Zero-point energy of HSbF with the exact kinetic energy

In HSbF, let ρ₁ and ρ₂ be the vectors from the central Sb to H and F, in units of 1.727 and 1.937 Å, and θ the angle between them. Put uᵢ = 1/|ρᵢ|, zᵢ = 1 − uᵢ and d = cos θ + 0.057. With the commonest isotopes and the centre of mass removed, in cm⁻¹,

H = −5.608∇₁² − 0.2365∇₂² − (0.2162∇₁ + 0.1928∇₂)² + V₁ + V₂ + (5.608u₁² + 0.2365u₂²)(3200d² + 270d³) + W,
V₁ = 158000z₁² − 53000z₁³ + 40000z₁⁶,
V₂ = 323000z₂² − 564000z₂³ + 50000000z₂⁶,
W = 8400z₁z₂ + 6500z₁u₁d − 7800z₂u₁d.

The potential was fitted to B3LYP/def2-TZVPP gradients near equilibrium, except for the sixth powers, which were added to keep each Vᵢ above most of its quadratic term. The rounded numbers define H. Bound the lowest of its levels E₀ ≤ E₁ ≤ … with zero angular momentum. All claims are about this model, not about experiment.

Bounds, including any figure marked "at least", are rounded outwards (lower ones down, upper ones up), and the coefficients of inequalities in the safe direction. Gaps and percentages come from the printed bounds.

Three steps lead to a solvable operator below H. The term with the sum of gradients is the central Sb atom's kinetic energy, which is nonnegative and is dropped. By Sturm's theorem V₁ ≥ 130000z₁² and V₂ ≥ 263000z₂². And completing squares, 8400z₁z₂ ≥ −1600z₁² − 11100z₂², 6500z₁u₁d ≥ −6980z₁² − 270·5.608u₁²d² and −7800z₂u₁d ≥ −10100z₂² − 270·5.608u₁²d²; the bend on the other bond is lowered by the same 540d², to match.

At zero angular momentum ψ depends only on the lengths ρᵢ and on c = cos θ, and on ρ₁ρ₂ψ each −∇ᵢ² acts as −∂²/∂ρᵢ² + uᵢ²L², with L² = −∂_c(1 − c²)∂_c. What is left therefore separates, since both bonds see the same angular operator L² + 2660d² + 270d³. Its lowest levels λ are at least 50.72 and 152.62, as found in Legendre polynomials with the potential among high degrees replaced by its minimum.

Each bond is then a Kratzer problem k(−∂²/∂ρ² + λu²) + Dz², with levels D(1 − g/n²) for g = D/k and n = v + ½ + √(g + λ + ¼), v = 0, 1, …. For Sb–H, k = 5.608 and D = 130000 − 1600 − 6980 = 121420, so g ≈ 21651.2 and the lowest has n − √g ≈ 0.673096 and an energy of at least 1103.27. For Sb–F, k = 0.2365 and D = 263000 − 11100 − 10100 = 241800, so g ≈ 1022410 and the lowest has n − √g ≈ 0.525204 and an energy of at least 250.99. Adding the two bonds' energies at the same λ, for quanta (v₁, v₂, angular), gives E₀ ≥ 1354.26 from (0, 0, 0), E₁ ≥ 1831.08 from (0, 1, 0), E₂ ≥ 1938.72 from (0, 0, 1) and E₃ ≥ 2306.49 from (0, 2, 0) (200 ms).

That bound on E₀ is 206.0 under the best upper bound below, or 13% of E₀. In the best trial state below (uncertified), the central atom's kinetic energy accounts for 26.0 of it, the lowered stretching curves for 108.6 and the cross terms for 62.1; the other 9.3 is gained by relaxing the state.

Now take ρ₁^167.6 exp(−167ρ₁) ρ₂^1087.4 exp(−1086ρ₂) (1 − cos θ)^30(1 + cos θ)^26 times a polynomial in ρ₁, ρ₂ and cos θ. All integrals are rational multiples of its norm (4.7 s). The Ritz energy ε is an upper bound, and with E₁ ≥ 1831.08 and the variance σ², Temple's lower bound is ε − σ²/(1831.08 − ε), provided that the denominator is positive.

degree | functions | ε | σ² | Temple's bound | gap/E₀
0 | 1 | 1564 | 4196 | 1548 | 1.0%
2 | 10 | 1560.6 | 741.9 | 1557.7 | 0.19%
4 | 35 | 1560.305 | 5.687 | 1560.283 | 0.0014%
6 | 84 | 1560.30348 | 0.2417 | 1560.30258 | 5.8×10⁻⁵%
8 | 165 | 1560.30344 | 0.01580 | 1560.30337 | 4.5×10⁻⁶%
10 | 286 | 1560.30344 | 0.001682 | 1560.30342 | 1.3×10⁻⁶%

So 1560.30342 ≤ E₀ ≤ 1560.30344 for HSbF. The harmonic frequencies of this H are 1891.3, 663.6 and 593.5, and half their sum, 1574.2, is too high by at least 13. The best state has ⟨z₁⟩ = 0.00942, ⟨z₂⟩ = 0.00202 and ⟨d⟩ = −0.0025, uncertified.

Gaps and ratios use the printed bounds unless stated. Intermediate decimals and uncertified values are each rounded from full precision. The final lower bound is the row of degree 10.